N-representability conditions along a potential curve: starting from one C–C π bond and one C–H σ bond of thioketene with its C1–H5 bond stretched to 1.25 Å

We compare three geometries.
A. Thioketene (C₂H₂S, SMILES C=C=S, with its heavy atoms numbered from the left), with its C1–H5 bond stretched from 1.08 to 1.25 Å. Bond lengths in Å: C1–C2 1.29.
B. Thioketene, with its C1–H5 bond stretched from 1.08 to 1.85 Å. Bond lengths in Å: C1–C2 1.29.
C. Thioketene, with its C1–H5 bond stretched from 1.08 to 2.75 Å. Bond lengths in Å: C1–C2 1.29.

We keep 4 electrons in 4 localized RHF/6-31G* orbitals, and freeze the other 26. Filled in the mean field: 1 = σ(C1–H5), 2 = π(C1–C2). Empty: 3 = π*(C1–C2), 4 = σ*(C1–H5).

H = Σ h_pq E_pq + ½ Σ (pq|rs)(E_pq E_rs − δ_qr E_ps), where E_pq = a_p†a_q + b_p†b_q, and a and b annihilate up and down electrons. Our bounds are for this finite model, defined by these rounded integrals, with h_pq = h_qp, (pq|rs) = (qp|rs) = (rs|pq) and all others zero. All energies are in millihartree. H leaves out the nuclear repulsion and the frozen electrons' energy, which change with the geometry, so only the gaps can be compared between geometries. Each integral is given at A/B/C.
h11 = −1991/−1608/−1350, h22 = −1638/−1570/−1521, h33 = −1246/−1176/−1129, h44 = −1299/−1322/−1226, h14 = −166/−201/−236, h23 = −167/−125/−92
(11|11) = 621/473/372, (11|22) = 373/334/307, (11|33) = 362/322/295, (11|44) = 597/484/393, (22|22) = 473/476/478, (22|33) = 459/461/462, (22|44) = 367/334/301, (33|33) = 476/477/478, (33|44) = 357/323/291, (44|44) = 621/531/439
(12|12) = 18/14/12, (13|13) = 19/14/11, (14|14) = 156/159/166, (23|23) = 129/130/130, (24|24) = 12/11/10, (34|34) = 15/13/11
(11|14) = 10/11/13, (11|23) = 91/66/46, (22|14) = 84/100/117, (22|23) = 3/5/7, (33|14) = 85/98/110, (33|23) = −19/−19/−20, (44|14) = −14/−10/−8, (44|23) = 94/78/62
(12|13) = 17/11/7, (12|24) = 13/11/10, (12|34) = 14/11/10, (13|24) = 13/10/8, (13|34) = 15/12/9, (14|23) = 35/38/41, (24|34) = 13/11/9

We want one set of conditions that bounds the energy E of the lowest singlet well at all three geometries. Which are needed where? The variational 2-RDM (two-electron reduced density matrix) lower bound, or bootstrap, is a semidefinite program. Its unknowns are the one- and two-body moments (expectation values), and it minimizes ⟨H⟩ under conditions that the true state meets. The moments that it finds, the minimizer, need not be those of any state. They can be taken real, and averaged over spin rotations and the changes of orbitals' signs that leave H unchanged. We start with the sum rules ⟨N⟩ = 4, ⟨E_pq N⟩ = 4⟨E_pq⟩ and ⟨S²⟩ = 0, and with ⟨O†O⟩ ≥ 0 for every O that removes two electrons (the P condition), adds two (Q) or moves one (G). At each step we try further conditions, going on to larger ones, up to a limit, if none gains much. We shortlist them by their results, and from that list keep the cheapest that lowers the largest gap at least three quarters as much as the best.

For orbital 1, say, α1 = a1†a1, β1 = b1†b1, α1′ = 1 − α1, n1 = E11, m1 = 2 − n1, S1 is its spin, and z1, s1 and d1 project on zero, single and double occupation. Numbers are computed in floating point unless they are called proved. Proved bounds are rounded outwards. Unproved energies and gains can be off by 1 in their last digit, as we round them so that they add up. Working uses the printed numbers, an expectation value given without working uses the unrounded moments, and a 0 may be a small number rounded.

The upper bounds come from trial states. Their main configurations are given as the number of electrons in each orbital, with their weights rounded down.
At A, the lowest singlet eigenvector is at −4749.912, with 2200 95.8%, 2020 2.6%, 0202 1.1%, 1111 0.21%, 0022 0.03%.
At B, the lowest singlet eigenvector is at −4161.903, with 2200 91.7%, 0202 4.9%, 2020 2.5%, 1111 0.42%, 0022 0.16%.
At C, the lowest singlet eigenvector is at −3788.345, with 2200 80.3%, 0202 16.0%, 2020 2.3%, 1111 0.57%, 0022 0.50%, 1201 0.10%.

Step 1. P, Q and G leave gaps of 1.569, 2.088 and 2.583.

We look at A. We show a few of the moments, rounded, in units of 10⁻⁴. We mostly pick ones that differ a lot from the trial state's, or that a test below depends on.
moment | meaning | trial state | minimizer
z1 | σ(C1–H5) empty | 124 | 140
m1m2 | holes in σ(C1–H5) times holes in π(C1–C2) | 37 | 113
m2n4 | holes in π(C1–C2) times electrons in σ*(C1–H5) | 39 | 113
n3n4 | electrons in π*(C1–C2) times electrons in σ*(C1–H5) | 37 | 113
E32² | a pair from π(C1–C2) to π*(C1–C2) | −3258 | −3332
E41² | a pair from σ(C1–H5) to σ*(C1–H5) | −2200 | −2294
E21E43 | electrons from σ(C1–H5) to π(C1–C2) and from π*(C1–C2) to σ*(C1–H5) | −250 | −308
Against the trial state, the minimizer changes the terms of H that move no electrons by +1.80. Among the others, it saves most on moving a pair from σ(C1–H5) to σ*(C1–H5) (−1.46), then a pair from π(C1–C2) to π*(C1–C2) (−0.96), then two electrons from σ(C1–H5) and π(C1–C2) to π*(C1–C2) and σ*(C1–H5) (−0.61).
With K = n3 + n4 electrons excited, ⟨K(K − 1)⟩/⟨K⟩ would be 1 for double excitations alone. It is 1.04 in the trial state and 1.25 in the minimizer, whose excitations come in larger bunches.

To find the numbered tests, we scan thousands of simple inequalities at the minimizer, and pick a few that it breaks, favouring short ones with a large estimated gain.

Erdahl's T2 condition is ⟨O†O + OO†⟩ ≥ 0 for any sum O of products of a creator followed by two annihilators. The three-body terms cancel.
(1) This tests the amplitude for moving two electrons from σ(C1–H5) and π*(C1–C2) to π(C1–C2) and σ*(C1–H5) with the T2 operators u = b1†a1a4, v = b1†a2a3 and w = b2†a1a3, writing (u,v) for ⟨u†v + vu†⟩.
(u,u) = ⟨α1β1′α4 + α1′β1α4′⟩ = ⟨½ m1 − z1 + ⅔ S1·S4⟩ = ½(284) − 140 + ⅔(−3) = 0
(v,v) = ⟨β1′α2α3 + β1α2′α3′⟩ = ⟨½ m2 − ¼ m1m2 + ¼ m1n3 − ¼ m2n3 + ⅓ S1·S2 + ⅓ S1·S3 + ⅓ S2·S3⟩ = ½(590) − ¼(113) + ¼(113) − ¼(1174) + ⅓(−3) + ⅓(3) + ⅓(−4) ≈ 0.2
(w,w) = ⟨α1β2′α3 + α1′β2α3′⟩ = ⟨½ m1 − ¼ m1m2 − ¼ m1n3 + ¼ m2n3 + ⅓ S1·S2 + ⅓ S1·S3 + ⅓ S2·S3⟩ = ½(284) − ¼(113) − ¼(113) + ¼(1174) + ⅓(−3) + ⅓(3) + ⅓(−4) ≈ 378
(u,v) = ⟨a1†a4†a3a2⟩ = ⟨⅙ E12E43 − ⅙ E42E13⟩ = ⅙(−4) − ⅙(−4) = 0
(u,w) = ⟨−a4†b2†b1a3⟩ = ⟨−⅓ E21E43 − ⅙ E41E23⟩ = −⅓(−308) − ⅙(185) ≈ 72
(v,w) = ⟨−a2†b2†b1a1⟩ = ⟨−½ E21²⟩ = −½(66) = −33
For O = 5u − 2v − w, (O,O) = 25(0) + 4(0.2) + 378 − 20(0) − 10(72) + 4(−33) ≈ −473, which is impossible. The trial state gives 19.2.

We look at B.
moment | meaning | trial state | minimizer
z1 | σ(C1–H5) empty | 518 | 551
m1m2 | holes in σ(C1–H5) times holes in π(C1–C2) | 110 | 275
n3n4 | electrons in π*(C1–C2) times electrons in σ*(C1–H5) | 110 | 275
E32² | a pair from π(C1–C2) to π*(C1–C2) | −3270 | −3400
E21E43 | electrons from σ(C1–H5) to π(C1–C2) and from π*(C1–C2) to σ*(C1–H5) | −497 | −647
Against the trial state, the minimizer changes the terms of H that move no electrons by +2.69. Among the others, it saves most on moving a pair from π(C1–C2) to π*(C1–C2) (−1.69), then a pair from σ(C1–H5) to σ*(C1–H5) (−1.46), then two electrons from σ(C1–H5) and π(C1–C2) to π*(C1–C2) and σ*(C1–H5) (−1.35).
⟨K(K − 1)⟩/⟨K⟩ is 1.31, against 1.08 in the trial state.

(2) This tests the amplitude for moving two electrons from σ(C1–H5) and π*(C1–C2) to π(C1–C2) and σ*(C1–H5) with the T2 operators u = b1†a1a4, v = b1†a2a3 and w = b2†a1a3.
(u,u) = ⟨α1β1′α4 + α1′β1α4′⟩ = ⟨½ m1 − z1 + ⅔ S1·S4⟩ = 0
(v,v) = ⟨β1′α2α3 + β1α2′α3′⟩ = ⟨½ m2 − ¼ m1m2 + ¼ m1n3 − ¼ m2n3 + ⅓ S1·S2 + ⅓ S1·S3 + ⅓ S2·S3⟩ = 0
(w,w) = ⟨α1β2′α3 + α1′β2α3′⟩ = ⟨½ m1 − ¼ m1m2 − ¼ m1n3 + ¼ m2n3 + ⅓ S1·S2 + ⅓ S1·S3 + ⅓ S2·S3⟩ = 729
(u,v) = ⟨a1†a4†a3a2⟩ = ⟨⅙ E12E43 − ⅙ E42E13⟩ = 0
(u,w) = ⟨−a4†b2†b1a3⟩ = ⟨−⅓ E21E43 − ⅙ E41E23⟩ = 154
(v,w) = ⟨−a2†b2†b1a1⟩ = ⟨−½ E21²⟩ = −17
For O = 7u − v − w, (O,O) = 49(0) + 0 + 729 − 14(0) − 14(154) + 2(−17) = −1461, which is impossible. The trial state gives 29.6.

We look at C.
moment | meaning | trial state | minimizer
m1m2 | holes in σ(C1–H5) times holes in π(C1–C2) | 271 | 495
m2n4 | holes in π(C1–C2) times electrons in σ*(C1–H5) | 273 | 502
n3n4 | electrons in π*(C1–C2) times electrons in σ*(C1–H5) | 271 | 495
E21E43 | electrons from σ(C1–H5) to π(C1–C2) and from π*(C1–C2) to σ*(C1–H5) | −845 | −1168
E41E32 | electrons from σ(C1–H5) to σ*(C1–H5) and from π(C1–C2) to π*(C1–C2) | −680 | −954
Against the trial state, the minimizer changes the terms of H that move no electrons by +3.53. Among the others, it saves most on moving two electrons from σ(C1–H5) and π(C1–C2) to π*(C1–C2) and σ*(C1–H5) (−2.66), then a pair from π(C1–C2) to π*(C1–C2) (−2.13), then a pair from σ(C1–H5) to σ*(C1–H5) (−1.23).

(3) This tests the amplitude for moving two electrons from σ(C1–H5) and π*(C1–C2) to π(C1–C2) and σ*(C1–H5) with the T2 operators u = E21a4 and v = E34a4.
(u,u) = ⟨m1 − ½ m1m2 − ½ m1n4 + ½ m2n4 − 2 S1·S2⟩ = 3425 − ½(495) − ½(6837) + ½(502) − 2(−6) = 22
(v,v) = ⟨½ n3 + d4 − ½ n3n4⟩ = ½(683) + 1706 − ½(495) = 1800
(u,v) = ⟨½ E21E43⟩ = ½(−1168) = −584
For O = 3u + v, (O,O) = 9(22) + 1800 + 6(−584) = −1506, which is impossible. The trial state gives 404.

T1 is like T2, but for products of three annihilators. Braces limit O to some orbitals. Three sets in braces give the orbitals for each of O's three factors. Doublet or quartet limits O to that spin.
A condition's cost is its number of Lagrange multipliers: one for an equation or inequality, and r(r + 1)/2 for each spin block with r rows, which makes 424 for P, Q and G. Its gain is the rise in the bound when we add it and solve again.
To search for good orbitals for a type of condition, we estimate the gains of many choices at one geometry, solve with up to three of the most promising, and list the best at that geometry. Other candidates may just take the orbitals of a numbered test. In all we solve with 11 conditions, and list 8.
condition | cost | gain at A | gain at B | gain at C | largest gap
(1) alone | 1 | 1.014 | 1.121 | 0.458 | 2.125
(2) alone | 1 | 0.689 | 0.896 | 0.853 | 1.730
(1) for every choice of orbitals | 24 | 1.148 | 1.233 | 0.689 | 1.894
(2) for every choice of orbitals | 24 | 0.920 | 1.057 | 1.008 | 1.575
T2 on {2,3}†{4}{1,4} | 24 | 0.943 | 1.174 | 0.995 | 1.588
T1 on {2}{1,4}{2,3} | 24 | 1.081 | 1.313 | 1.354 | 1.229
T1 on {1,2,3} | 37 | 0.256 | 0.121 | 0.045 | 2.538
quartet T2 on {1,3,4}†{1,3}{2,3} | 45 | 1.060 | 1.402 | 1.266 | 1.317
We keep T1 on {2}{1,4}{2,3}, and the gaps become 0.488, 0.775 and 1.229.

Step 2. The largest gap is at C.
moment | meaning | trial state | minimizer
d3 | π*(C1–C2) doubly occupied | 282 | 277
m2n3 | holes in π(C1–C2) times electrons in π*(C1–C2) | 1192 | 1203
S1·S2 | spin correlation of σ(C1–H5) and π(C1–C2) | −43 | −62
S2·S3 | spin correlation of π(C1–C2) and π*(C1–C2) | −2 | −13
E41E32 | electrons from σ(C1–H5) to σ*(C1–H5) and from π(C1–C2) to π*(C1–C2) | −680 | −1032

(4) X = m2 − n3, or 2 less the electrons in π(C1–C2) and π*(C1–C2), takes integer values, so X² ≥ X.
⟨X⟩ = ⟨m2 − n3⟩ = 669 − 635 = 34
⟨X²⟩ = ⟨m2 + n3 + 2 z2 + 2 d3 − 2 m2n3⟩ = 669 + 635 + 2(279) + 2(277) − 2(1203) = 10
⟨½X(X − 1)⟩ = ½(10) − ½(34) = −12, which is impossible. The trial state gives 1.1.

(5) An odd number of electrons in σ(C1–H5), π(C1–C2) and σ*(C1–H5) leaves a net spin. With Y = m1 − m2 − n4 + 1 and T = S1 + S2 + S4, Y + 2Tz is odd, so its square is at least 1, and averaging over rotations gives 3Y² + 4T² ≥ 3.
⟨Y²⟩ = ⟨1 + 3 m1 − m2 − n4 + 2 z1 + 2 z2 + 2 d4 − 2 m1m2 − 2 m1n4 + 2 m2n4⟩ = 10000 + 3(3394) − 669 − 3428 + 2(1658) + 2(279) + 2(1671) − 2(247) − 2(6736) + 2(270) = 9875
⟨T²⟩ = ⟨¾ s1 + ¾ s2 + ¾ s4 + 2 S1·S2 + 2 S1·S4 + 2 S2·S4⟩ = ¾(78) + ¾(111) + ¾(86) + 2(−62) + 2(−2) + 2(−8) ≈ 62
⟨3Y² + 4T² − 3⟩ = 3(9875) + 4(62) − 30000 = −127, which is impossible. The trial state gives 15.6.

We solve with 13 conditions, and list 8.
condition | cost | gain at A | gain at B | gain at C | largest gap
(5) alone | 1 | 0.001 | 0.045 | 0.044 | 1.185
(4) alone | 1 | 0.000 | 0.042 | 0.059 | 1.170
quartet T2 on {1,2} | 3 | 0.017 | 0.074 | 0.010 | 1.219
(4) for every choice of orbitals | 6 | 0.003 | 0.042 | 0.059 | 1.170
T1 on {3}{4}{1,4} | 7 | 0.033 | 0.142 | 0.165 | 1.064
(5) for every choice of orbitals | 12 | 0.001 | 0.045 | 0.044 | 1.185
quartet T2 on {1,2,3} | 45 | 0.281 | 0.288 | 0.143 | 1.086
quartet T2 on {1,3,4}†{2,4}{3,4} | 45 | 0.179 | 0.365 | 0.296 | 0.933
We keep quartet T2 on {1,3,4}†{2,4}{3,4}, and the gaps become 0.309, 0.410 and 0.933.

Step 3. The largest gap is at C.
moment | meaning | trial state | minimizer
m1n3 | holes in σ(C1–H5) times electrons in π*(C1–C2) | 272 | 190
m2n4 | holes in π(C1–C2) times electrons in σ*(C1–H5) | 273 | 218
n3n4 | electrons in π*(C1–C2) times electrons in σ*(C1–H5) | 271 | 194
E21E43 | electrons from σ(C1–H5) to π(C1–C2) and from π*(C1–C2) to σ*(C1–H5) | −845 | −1011
E41E32 | electrons from σ(C1–H5) to σ*(C1–H5) and from π(C1–C2) to π*(C1–C2) | −680 | −889

(6) This tests the amplitude for moving two electrons from σ(C1–H5) and π*(C1–C2) to π(C1–C2) and σ*(C1–H5) with the T2 operators u = E43a2, v = E12a2 and w = E13a3.
(u,u) = ⟨n3 − ½ m2n3 + ½ m2n4 − ½ n3n4 − 2 S3·S4⟩ = 152
(v,v) = ⟨½ m1 + z2 − ½ m1m2⟩ = 1885
(w,w) = ⟨1 − ½ m1 − n3 + d3 + ½ m1n3⟩ = 8035
(u,v) = ⟨½ E21E43⟩ = −506
(u,w) = ⟨−½ E31E42 − ½ E41E32⟩ = 882
(v,w) = ⟨½ E32²⟩ = −1639
For O = 15u + 3v − w, (O,O) = 225(152) + 9(1885) + 8035 + 90(−506) − 30(882) − 6(−1639) = −2966, which is impossible. The trial state gives 1421.

(7) This tests the amplitude for moving two electrons from π(C1–C2) to σ(C1–H5) and σ*(C1–H5) with the T2 operators u = b1†a1a2 and v = b2†a1a4.
(u,u) = ⟨α1β1′α2 + α1′β1α2′⟩ = ⟨½ m1 − z1 + ⅔ S1·S2⟩ = ½(3402) − 1661 + ⅔(−54) = 4
(v,v) = ⟨α1β2′α4 + α1′β2α4′⟩ = ⟨½ m1 − ¼ m1m2 − ¼ m1n4 + ¼ m2n4 + ⅓ S1·S2 + ⅓ S1·S4 + ⅓ S2·S4⟩ = ½(3402) − ¼(198) − ¼(6731) + ¼(218) + ⅓(−54) + ⅓(−6) + ⅓(−5) ≈ 1.6
(u,v) = ⟨−a4†b1†b2a2⟩ = ⟨−½ E12E42⟩ = −½(−13) = 6.5
For O = u − v, (O,O) = 4 + 1.6 − 2(6.5) = −7.4, which is impossible. The trial state gives 2.7.

T2′ extends T2 by letting each of its two squares add its own single annihilators, on any of the same orbitals, to O.
We solve with 22 conditions, and list 12. From a long list like this one we also drop some at random, but never the best of all at that geometry.
condition | cost | gain at A | gain at B | gain at C | largest gap
(7) with any coefficients | 3 | 0.000 | 0.002 | 0.037 | 0.896
(6) with any coefficients | 6 | 0.008 | 0.000 | 0.031 | 0.902
(6) for every choice of orbitals | 24 | 0.000 | 0.000 | 0.031 | 0.902
T1 on {1,2,4} | 37 | 0.102 | 0.012 | 0.089 | 0.844
T2 on {2,3}†{1,4}{1,4} | 39 | 0.071 | 0.036 | 0.104 | 0.829
quartet T2 on {1,2,3} | 45 | 0.118 | 0.022 | 0.036 | 0.897
quartet T2 on {1,3,4}†{1,3}{2,3} | 45 | 0.100 | 0.075 | 0.133 | 0.800
quartet T2 on {1,2,4} | 45 | 0.070 | 0.009 | 0.084 | 0.849
T2 on {1}†{1,4}{2,3} | 46 | 0.059 | 0.051 | 0.041 | 0.892
quartet T2 on {2,3}†{1,3,4}{2,3,4} | 78 | 0.181 | 0.176 | 0.433 | 0.500
T2′ on {1,2} | 81 | 0.000 | 0.000 | 0.000 | 0.933
all of T1 | 220 | 0.257 | 0.212 | 0.513 | 0.420
We keep quartet T2 on {2,3}†{1,3,4}{2,3,4}, and the gaps become 0.128, 0.234 and 0.500.

Step 4. The largest gap is at C.
moment | meaning | trial state | minimizer
z1 | σ(C1–H5) empty | 1663 | 1665
m1m2 | holes in σ(C1–H5) times holes in π(C1–C2) | 271 | 127
n3n4 | electrons in π*(C1–C2) times electrons in σ*(C1–H5) | 271 | 127
E41m2 | an electron from σ(C1–H5) to σ*(C1–H5), times holes in π(C1–C2) | −11 | 37
E41E32 | electrons from σ(C1–H5) to σ*(C1–H5) and from π(C1–C2) to π*(C1–C2) | −680 | −771

(8) This tests the amplitude for moving a pair from σ(C1–H5) to σ*(C1–H5) with the T2 operators u = b1†a1a2, v = b1†a2a4 and w = b4†a1a2.
(u,u) = ⟨α1β1′α2 + α1′β1α2′⟩ = ⟨½ m1 − z1 + ⅔ S1·S2⟩ = 5
(v,v) = ⟨β1′α2α4 + β1α2′α4′⟩ = ⟨½ m2 − ¼ m1m2 + ¼ m1n4 − ¼ m2n4 + ⅓ S1·S2 + ⅓ S1·S4 + ⅓ S2·S4⟩ = 1922
(w,w) = ⟨α1α2β4′ + α1′α2′β4⟩ = ⟨1 − ½ m1 − ½ m2 − ½ n4 + ¼ m1m2 + ¼ m1n4 + ¼ m2n4 + ⅓ S1·S2 + ⅓ S1·S4 + ⅓ S2·S4⟩ = 8000
(u,v) = ⟨−a4†a1β1′ + a4†a1α2′⟩ = ⟨−½ E41m1 + ⅙ E41m2 + ⅙ E42E21⟩ = −100
(u,w) = ⟨−b4†b1 + b4†b1α1′ + b4†b1α2′⟩ = ⟨−½ E41 + ½ E41m1 + ⅓ E41m2 − ⅙ E42E21⟩ = 241
(v,w) = ⟨a4†b4†b1a1⟩ = ⟨½ E41²⟩ = −3708
For O = 20u − v − w, (O,O) = 400(5) + 1922 + 8000 − 40(−100) − 40(241) + 2(−3708) = −1134, which is impossible. The trial state gives 221.

We can ask that a few orbitals have a positive reduced density matrix, with only the electron numbers and spins that the other orbitals can complete. Its higher moments are new unknowns, shared with any other condition on those orbitals.
We solve with 8 conditions, and list 7.
condition | cost | gain at A | gain at B | gain at C | largest gap
T2 on {1,4}†{2}{1,4} | 46 | 0.000 | 0.003 | 0.051 | 0.449
T1 on {4}{1,2,3}{1,2,4} | 72 | 0.041 | 0.021 | 0.072 | 0.428
density matrix of {1,2,4} | 78 | 0.046 | 0.056 | 0.135 | 0.365
quartet T2 on {3,4}†{1,3,4}{2,3,4} | 78 | 0.008 | 0.028 | 0.065 | 0.435
all of T1 | 220 | 0.076 | 0.036 | 0.080 | 0.420
density matrices of {1,2,3}, {1,2,4} and {2,3,4} | 234 | 0.075 | 0.128 | 0.346 | 0.154
density matrices of {1,2,4}, {1,3,4} and {2,3,4} | 234 | 0.076 | 0.123 | 0.336 | 0.164
We keep the density matrices of {1,2,3}, {1,2,4} and {2,3,4}, and the gaps become 0.053, 0.106 and 0.154.

The non-parallelity error, the largest gap less the smallest, has gone from 1.014 to 0.101. For comparison, P, Q and G would leave 0.052, 0.198 and 0.420 with all of T1 at a cost of 220, or 0.010, 0.049 and 0.046 with all of T2′ at a cost of 2928.

For the conditions that we kept, the Lagrange multipliers write H as a constant plus terms with nonnegative expectation values (a sum-of-squares certificate, too long to print). Rounding them and the trial states, checking in exact arithmetic and rounding the result outwards proves −4749.966 ≤ E(A) ≤ −4749.912, −4162.009 ≤ E(B) ≤ −4161.902 and −3788.500 ≤ E(C) ≤ −3788.345.
Evaluating the certificate in the trial state shows where the remaining gap at C is, rounded so as to add up: 0.003 in P, 0.001 in Q, 0.084 in G, 0.006 in quartet T2 on {1,3,4}†{2,4}{3,4}, 0.016 in quartet T2 on {2,3}†{1,3,4}{2,3,4} and 0.044 in the density matrices of {1,2,3}, {1,2,4} and {2,3,4}. The other condition has under 0.001.